Mean-field theory and entanglement in the XXZ model on an open chain of three sites

Each site has a spin ½ with Pauli matrices X, Y, Z, and a string is a product of these. Is the lowest energy of a product of single-site states also a lower bound on the lowest eigenvalue E₀?
  (a) H = 2X₁X₂ + 2Y₁Y₂ + 2X₂X₃ + 2Y₂Y₃ + Z₁Z₂ + Z₂Z₃
  (b) H = −X₁X₂ − Y₁Y₂ − X₂X₃ − Y₂Y₃ + 2Z₁Z₂ + 2Z₂Z₃
  (c) H = −4X₁X₂ − 4Y₁Y₂ − 4X₂X₃ − 4Y₂Y₃ + Z₁Z₂ + Z₂Z₃

Bounds are rounded outwards (lower ones down, upper ones up). Percentages come from the rounded numbers as printed.

(a) Such a product, with Bloch vectors (xᵢ, yᵢ, zᵢ), has the energy E = 2x₁x₂ + 2y₁y₂ + 2x₂x₃ + 2y₂y₃ + z₁z₂ + z₂z₃. Each vector has length at most 1, so with one Lagrange multiplier for each site,
  L = 2(x₁² + y₁² + z₁²) + 4(x₂² + y₂² + z₂²) + 2(x₃² + y₃² + z₃²) ≤ 8,
and completing the squares gives
  2E + L = 2(x₁ + x₂)² + 2(x₂ + x₃)² + 2(y₁ + y₂)² + 2(y₂ + y₃)² + (1/2)(2z₁ + z₂)² + (1/2)(z₂ + 2z₃)² + 3z₂².
So every product of single-site states, and every mixture of them, has E ≥ −4.

Now allow entanglement, and take the state (unnormalized, with Z = 1 on ↑):
  3|↑↓↓⟩ − 5|↓↑↓⟩ + 3|↓↓↑⟩ on sites 1, 2 and 3, with ⟨X₁X₂⟩ = ⟨Y₁Y₂⟩ = ⟨X₂X₃⟩ = ⟨Y₂Y₃⟩ = −30/43, ⟨Z₁Z₂⟩ = ⟨Z₂Z₃⟩ = −25/43
This gives ⟨H⟩ = 2·(−30/43) + 2·(−30/43) + 2·(−30/43) + 2·(−30/43) − 25/43 − 25/43 = −290/43 ≤ −6.7441. That is 69% deeper than the bound on products. So mean-field theory gives no lower bound, and every ground state is entangled.

On any set of mutually anticommuting strings P, Σ⟨P⟩² ≤ 1, because the operator Σ⟨P⟩P has the mean Σ⟨P⟩² and squares to that same number. These inequalities can be added with weights. The weighted sets
  2 × {Y₁Y₂, X₂X₃}
  1 × {X₁X₂, Z₂Z₃}
  1 × {X₁X₂, Y₂Y₃}
  1 × {Y₂Y₃, Z₁Z₂}
add up to 2⟨X₁X₂⟩² + 2⟨Y₁Y₂⟩² + 2⟨X₂X₃⟩² + 2⟨Y₂Y₃⟩² + ⟨Z₁Z₂⟩² + ⟨Z₂Z₃⟩² ≤ 5. By Cauchy–Schwarz, with each squared coupling divided by its coefficient in that sum,
  ⟨H⟩² ≤ 5·(4/2 + 4/2 + 4/2 + 4/2 + 1 + 1) = 50,
so all states have ⟨H⟩ ≥ −5√2 ≥ −7.0711.

Hence −7.0711 ≤ E₀ ≤ −6.7441, a gap of 4.8% of the trial energy's depth below the spectrum's mean (at 0). Numerically (uncertified) E₀ ≈ −6.7446, so the lower bound has over 99% of the slack.

(b) Here E = −x₁x₂ − y₁y₂ − x₂x₃ − y₂y₃ + 2z₁z₂ + 2z₂z₃. With
  L = 2(x₁² + y₁² + z₁²) + 4(x₂² + y₂² + z₂²) + 2(x₃² + y₃² + z₃²) ≤ 8,
we have
  2E + L = 2(z₁ + z₂)² + 2(z₂ + z₃)² + (1/2)(2x₁ − x₂)² + (1/2)(−x₂ + 2x₃)² + 3x₂² + (1/2)(2y₁ − y₂)² + (1/2)(−y₂ + 2y₃)² + 3y₂².
So every product of single-site states has E ≥ −4.

Now allow entanglement, and take the state:
  |↑↑↓⟩ + 3|↑↓↑⟩ + |↑↓↓⟩ + |↓↑↑⟩ + 3|↓↑↓⟩ + |↓↓↑⟩ on sites 1, 2 and 3, with ⟨X₁X₂⟩ = ⟨Y₁Y₂⟩ = ⟨X₂X₃⟩ = ⟨Y₂Y₃⟩ = 6/11, ⟨Z₁Z₂⟩ = ⟨Z₂Z₃⟩ = −9/11
This gives ⟨H⟩ = −6/11 − 6/11 − 6/11 − 6/11 + 2·(−9/11) + 2·(−9/11) = −60/11 ≤ −5.4545. That is 36% deeper than the bound on products, so the ground state is entangled.

The weighted sets
  1 × {X₂X₃, Z₁Z₂}
  1 × {X₁X₂, Z₂Z₃}
  1 × {Y₁Y₂, Z₂Z₃}
  1 × {Y₂Y₃, Z₁Z₂}
add up to ⟨X₁X₂⟩² + ⟨Y₁Y₂⟩² + ⟨X₂X₃⟩² + ⟨Y₂Y₃⟩² + 2⟨Z₁Z₂⟩² + 2⟨Z₂Z₃⟩² ≤ 4. By Cauchy–Schwarz,
  ⟨H⟩² ≤ 4·(1 + 1 + 1 + 1 + 4/2 + 4/2) = 32,
so all states have ⟨H⟩ ≥ −4√2 ≥ −5.6569.

Hence −5.6569 ≤ E₀ ≤ −5.4545, a gap of 3.7% of the trial energy's depth below the spectrum's mean (at 0). Numerically E₀ ≈ −5.4641, so the lower bound has 95% of the slack.

(c) Here E = −4x₁x₂ − 4y₁y₂ − 4x₂x₃ − 4y₂y₃ + z₁z₂ + z₂z₃. With
  L = 4(x₁² + y₁² + z₁²) + 8(x₂² + y₂² + z₂²) + 4(x₃² + y₃² + z₃²) ≤ 16,
we have
  2E + L = 4(x₁ − x₂)² + 4(x₂ − x₃)² + 4(y₁ − y₂)² + 4(y₂ − y₃)² + (1/4)(4z₁ + z₂)² + (1/4)(z₂ + 4z₃)² + (15/2)z₂².
So every product of single-site states has E ≥ −8.

Now allow entanglement, and take the state:
  4|↑↑↓⟩ + 6|↑↓↑⟩ − 2|↑↓↓⟩ + 4|↓↑↑⟩ − 3|↓↑↓⟩ − 2|↓↓↑⟩ on sites 1, 2 and 3, with ⟨X₁X₂⟩ = ⟨Y₁Y₂⟩ = ⟨X₂X₃⟩ = ⟨Y₂Y₃⟩ = 12/17, ⟨Z₁Z₂⟩ = ⟨Z₂Z₃⟩ = −9/17
This gives ⟨H⟩ = −4·(12/17) − 4·(12/17) − 4·(12/17) − 4·(12/17) − 9/17 − 9/17 = −210/17 ≤ −12.3529. That is 54% deeper than the bound on products, so the ground state is entangled.

The weighted sets
  4 × {Y₁Y₂, X₂X₃}
  1 × {X₁X₂, Z₂Z₃}
  3 × {X₁X₂, Y₂Y₃}
  1 × {Y₂Y₃, Z₁Z₂}
add up to 4⟨X₁X₂⟩² + 4⟨Y₁Y₂⟩² + 4⟨X₂X₃⟩² + 4⟨Y₂Y₃⟩² + ⟨Z₁Z₂⟩² + ⟨Z₂Z₃⟩² ≤ 9. By Cauchy–Schwarz,
  ⟨H⟩² ≤ 9·(16/4 + 16/4 + 16/4 + 16/4 + 1 + 1) = 162,
so all states have ⟨H⟩ ≥ −9√2 ≥ −12.7280.

Hence −12.7280 ≤ E₀ ≤ −12.3529, a gap of 3.0% of the trial energy's depth below the spectrum's mean (at 0). Numerically E₀ ≈ −12.3578, so the lower bound has 99% of the slack.